Rydberg blockade on a 4×2 array, at detuning Δ = 0

8 atoms sit on a square grid of spacing 1:
  1  2
  3  4
  5  6
  7  8
A radius of 1.2 blockades 10 pairs: 1–2, 1–3, 2–4, 3–4, 3–5, 4–6, 5–6, 5–7, 6–8, 7–8. No such pair may be doubly excited. In units of half the Rabi frequency, H = −Σ σˣᵢ − Δk on the allowed configurations, where k counts excited atoms and Δ = 0. Bound the lowest energy E₀.

Bounds, including those on Hψ/ψ, ⟨k⟩ and the cliques' levels, are rounded outwards (lower ones down, upper ones up). Widths come from the printed bounds.

Keeping the blockade only inside the cliques {1,2}, {3,4}, {5,7}, {6,8} enlarges the space, which can only lower the energy. Each clique is then a superatom whose drive grows as √size, with lowest level −√2 > −1.415, so E₀ ≥ −4×1.415 = −5.66.

Off-diagonal elements are ≤ 0, so E₀ ≥ min Hψ/ψ for any ψ > 0 (Barta). The N(k) configurations with k excitations leave at most F(k) atoms free to be excited. Take ψ = 0.71ᵏ. Then Hψ/ψ (last column) is lowest for an excited set that leaves the most free:
k | N | such a set | its free atoms | F | −k/0.71 − 0.71F ≥
0 | 1 | {} | {1…8} | 8 | −5.68
1 | 8 | {1} | {4…8} | 5 | −4.96
2 | 18 | {1,4} | {5,7,8} | 3 | −4.95
3 | 12 | {1,4,5} | {8} | 1 | −4.94
4 | 2 | {1,4,5,8} | {} | 0 | −5.64
So this ψ gives E₀ ≥ −5.68. From above, ψ = 0.65ᵏ weights the rows by N×0.4225ᵏ ≈ 1, 3.38, 3.21, 0.905, 0.0637. The unrounded weights give ⟨k⟩ ≥ 1.492, so E₀ ≤ −(2/0.65)⟨k⟩ ≤ −4.59.

Now let ψ be any function of k. Barta gives E₀ ≥ −5.04 if every ratio r(k) = ψ(k+1)/ψ(k) has F(k)r(k) ≤ 5.04 − k/r(k−1). Rounding each down:
  r(0) = 5.04/8 → 0.63
  r(1) = (5.04 − 1/0.63)/5 → 0.69
  r(2) = (5.04 − 2/0.69)/3 → 0.713
  r(3) = (5.04 − 3/0.713)/1 → 0.832
and finally 5.04 − 4/0.832 ≈ 0.23 ≥ 0. This is a tridiagonal eigenproblem with squared off-diagonals (k+1)F(k) = 8, 10, 9, 4. Rayleigh's upper bound replaces F(k) by its mean (k+1)N(k+1)/N(k), giving 8, 2²×18/8 ≈ 9.00, 3²×12/18 ≈ 6.00, 4²×2/12 ≈ 2.67.

Barta's and Rayleigh's bounds, each optimized separately, with parameters counted after symmetry and widths relative to the 4.6499 that driving provably gains:
  ψ(k), from the two tridiagonal eigenvalues (4 parameters): [−5.0310, −4.6131], 9.0%
  a factor per excited atom (2 parameters): [−5.6569, −4.5969], 23%
  × a function of k (5 parameters): [−5.0309, −4.6171], 8.9%
  × a factor per free atom (7 parameters): [−4.7159, −4.6468], 1.5%
  × pair factors at distance 2 in the blockade graph (9 parameters): [−4.7007, −4.6476], 1.1%
  eigenvector (all 41 configurations): [−4.6500, −4.6499]

Elsewhere ψ(k) gives [−1.73, −1.69] at Δ = −4, [−9.99, −9.39] at Δ = 2 and [−80.21, −80.13] at Δ = 20. For large Δ the ends approach −4Δ − 4/Δ and −4Δ − 2.67/Δ.